Weighted clusters for the spin-1/2 Heisenberg model on the bilayer martini lattice, J = (0.5, −1, 0.6, 0.5)

Spins 1/2 sit on the infinite bilayer martini lattice. Its 2D cell has eight sites (A1 to A6, B1, B2), and B1(0,−1) is B1 shifted by (0,−1) cells. Each cell's 16 bonds form four symmetry classes:
class 1, J₁ = 0.5: A1–A2, A1–A4, A2–A4, A3–A5, A3–A6, A5–A6 (in a layer, making triangles)
class 2, J₂ = −1: A1–B1(0,−1), A2–B1(−1,0), A3–B2(−1,0), A4–B1, A5–B2, A6–B2(0,−1) (in a layer, making three-arm stars)
class 3, J₃ = 0.6: A1–A6, A2–A3, A4–A5 (rungs, making dimers)
class 4, J₄ = 0.5: B1–B2 (rungs, making dimers)
H = Σ J Sᵢ·Sⱼ counts each bond once, with ħ = 1. Bound the ground-state energy per site, e.

Bounds are rounded outwards (lower ones down, upper ones up). Unless stated otherwise, gaps and percentages come from the printed numbers.

Let c₁, c₂, c₃, c₄ be the means of ⟨S·S⟩ over each class. Then e = 0.375 c₁ − 0.75 c₂ + 0.225 c₃ + 0.0625 c₄. Adding angular momenta shows −c₂ ≥ −1/4 on a bond, c₄ ≥ −3/4 on a bond, c₁ + c₃ ≥ −1 on a two-arm star (A1, A2, A6) and 2c₁ + c₃ ≥ −5/4 on a three-arm star (A1, A2, A4, A6). Multiplying by 0.75, 0.0625, 0.075 and 0.15 and summing gives e ≥ −0.4969.

Any state bounds e from above. These repeat a unit along the given cell vectors, perhaps with commuting or disjoint gates on top, so that interval arithmetic can evaluate them on the infinite lattice.
optimized unit | repeated by | e ≤
24 unentangled spins | (1,1) (1,−2) | −0.3062
24 spins with 48 commuting gates exp(−iθSᶻSᶻ), one a bond, in local axes | (1,1) (1,−2) | −0.3419
one 16-site and one 8-site cluster | (1,1) (1,−2) | −0.3503
one 16-site and one 8-site cluster joined by five 4-site gates | (1,1) (1,−2) | −0.3552

For Anderson's cluster bound, spread one cell's total couplings, 3 for c₁, −6 for c₂, 1.8 for c₃ and 0.5 for c₄, over the matching terms in a cluster, to make an operator W. Averaged over its symmetry copies, ⟨W⟩ = 8e in the ground state, so e ≥ λ/8 for its lowest eigenvalue λ. The weights can be tuned, and other terms added with weights that cancel over equivalent places, since neither changes that average. These are six of 43 clusters tried with tuned weights, each the best trade-off of bound and simplicity in its size range, except IV, picked as a weaker contrast:
I, A1 with its four neighbours and one further site: A1, B1(0,−1), A6, B2(0,−1), A2, A4
II, a class-3 bond with its six neighbours and one further site: A1, A6, B1(0,−1), B2(0,−1), A2, A3, A4, A5, A2(1,−1)
III, B1 with its four neighbours and six further sites: B1, A1(0,1), B2, A4, A2(1,0), A5, A3(1,0), A1, A1(1,0), A2, A4(1,0)
IV, a class-1 triangle with its six neighbours and three further sites: A1, A2, A4, A3, A5, A6, B1, B1(−1,0), B1(0,−1), B2, B2(−1,0), B2(0,−1)
V, a class-1 bond with its five neighbours and six further sites: A1, A2, A4, A5, B2, A3, A6, B1(−1,0), B1(0,−1), B2(−1,0), B2(0,−1), A4(−1,0), A4(0,−1)
VI, a square with its six neighbours and six further sites: A1, A2, A3, A6, A4, A5, B1, B2, B1(−1,0), B1(0,−1), B2(−1,0), B2(0,−1), A1(0,1), A2(1,0), A3(1,0), A6(0,1)

The table has certified lower bounds on e, with the number of free weights in brackets. The gap is from a row's best bound to the best trial state's energy, relative to that energy's magnitude, 0.3552.
cluster | sites | bonds by class | equal weights | tuned weights | added pair terms | added four-site terms | gap | seconds
I | 6 | 3+2+1+1 | −0.4421 | −0.4026 (2) | −0.4011 (3) | none free | 13% | <0.1
II | 9 | 6+3+3+1 | −0.4051 | −0.3926 (9) | −0.3917 (22) | −0.3859 (176) | 8.6% | 3
III | 11 | 6+5+2+1 | −0.4243 | −0.3877 (4) | −0.3822 (14) | −0.3816 (121) | 7.4% | 17
IV | 12 | 6+6+3+3 | −0.3895 | none free | none free | none free | 9.7% | <0.1
V | 13 | 6+7+3+2 | −0.3839 | −0.3822 (7) | −0.3814 (23) | not run | 7.4% | 2
VI | 16 | 6+10+5+3 | −0.3914 | −0.3795 (6) | −0.3766 (17) | not run | 6.0% | 18
On VI, tuned weights close 33% of the gap from −0.3914 and added pair terms 8.0%. The 11 sites of III beat the 12 of IV by 0.0079.

Number the sites of V from 1 to 13. Each row's terms share its weight evenly.
for | terms | equal weight | mean in a ground state of that W | tuned weight
c₁ | 1–2 | 0.5 | −0.215 | 0.43
c₁ | 1–3, 2–3 | 1 | −0.162 | 0.89
c₁ | 4–6, 4–7 | 1 | −0.163 | 1.08
c₁ | 6–7 | 0.5 | −0.196 | 0.6
c₂ | 1–9, 2–8 | −12/7 | 0.220 | −2.13
c₂ | 4–5 | −6/7 | 0.207 | −0.95
c₂ | 6–10, 7–11 | −12/7 | 0.222 | −1.92
c₂ | 8–12, 9–13 | −12/7 | 0.240 | −1
c₃ | 1–7, 2–6 | 1.2 | −0.507 | 1.4
c₃ | 3–4 | 0.6 | −0.562 | 0.4
c₄ | 8–10, 9–11 | 0.5 | −0.494 | 0.5
Equal weights let c₂ be 0.207 on 4–5 but 0.240 on the equivalent 8–12. Tuning gives these two terms the weights −0.95 and −0.50, and both means become 0.224 in a mixture of the tuned W's lowest states. For total Sᶻ = 1/2, 3/2, 5/2, 7/2, 9/2, W's lowest levels are −3.0571, −3.0564, −2.8596, −2.5684, −2.0715, and no other sector goes below the least of them. With these rounded weights, interval Cholesky factorization proves W ≥ −3.0571, so e ≥ −0.3822.

That optimum still tells apart operators that the lattice makes equivalent. Added terms equalize the sets (a) and (b) in turn, each the best of up to four tried, using eight of the 16 further free weights.
set | added terms | mean just before its turn | weight
(a) | S·S on 1–5, 2–5 | 0.091 | −0.42
(a) | S·S on 1–10, 2–11 | 0.113 | 0.17
(a) | S·S on 3–10, 3–11 | 0.106 | 0.06
(a) | S·S on 4–8, 4–9 | 0.084 | −0.03
(a) | S·S on 6–9, 7–8 | 0.128 | 0.22
(b) | S·S on 1–8, 2–9 | −0.117 | 0.02
(b) | S·S on 3–8, 3–9 | −0.119 | −0.18
(b) | S·S on 4–10, 4–11 | −0.120 | −0.12
(b) | S·S on 5–6, 5–7 | −0.114 | 0.15
(b) | S·S on 6–11, 7–10 | −0.113 | 0.13
The eleven earlier weights are now 0.71, 0.86, 0.81, 0.62, −2.89, −0.05, −1.99, −1.07, 1.73, 0.07, 0.5. With this rounding, W ≥ −3.0519, so e ≥ −0.3815, a gain of 0.0007. With unrounded weights, the two steps bring 83% and 17% of the gain. The table's −0.3814 comes from a separate certificate, with all 23 free weights tuned to seven decimals.

The best lower bound is the table's entry for VI with added pair terms, whose certificate isn't printed. So −0.3766 ≤ e ≤ −0.3552, which is 0.0490 to 0.0704 below the unentangled state's −0.3062. Diagonalizing 16 sites with periods (1,0) (1,−2) gives an uncertified −0.3631.
uncertified mean | optimum of cluster VI | best trial state | difference × coefficient in e
c₁ | −0.1783 | −0.1674 | 0.0041
c₂ | 0.2204 | 0.2097 | 0.0080
c₃ | −0.5089 | −0.4923 | 0.0037
c₄ | −0.4782 | −0.3902 | 0.0055
The last column adds up to 0.0213, which differs from cluster VI's gap of 0.0214 owing to rounding.

Retuning cluster V, without added terms, at other values of J₃ gives these bounds, beside its uncertified means:
J₃ | e ≥ | c₁ | c₂ | c₃ | c₄
0 | −0.2913 | −0.23 | 0.24 | −0.23 | −0.39
0.2 | −0.3142 | −0.21 | 0.24 | −0.37 | −0.45
0.4 | −0.3456 | −0.19 | 0.23 | −0.46 | −0.49
0.8 | −0.4225 | −0.16 | 0.22 | −0.56 | −0.54
1 | −0.4656 | −0.14 | 0.21 | −0.59 | −0.56
1.4 | −0.5578 | −0.12 | 0.19 | −0.63 | −0.59
Used as a trial state at another J₃, the original ground state has energy e + (0.375 c₃)(J₃ − 0.6), which can't be below that row's bound. Since e ≤ −0.3552, J₃ = 1.4 gives c₃ ≥ (−0.5578 + 0.3552)/0.3 ≥ −0.676 and J₃ = 0 gives c₃ ≤ (−0.2913 + 0.3552)/(−0.225) ≤ −0.284.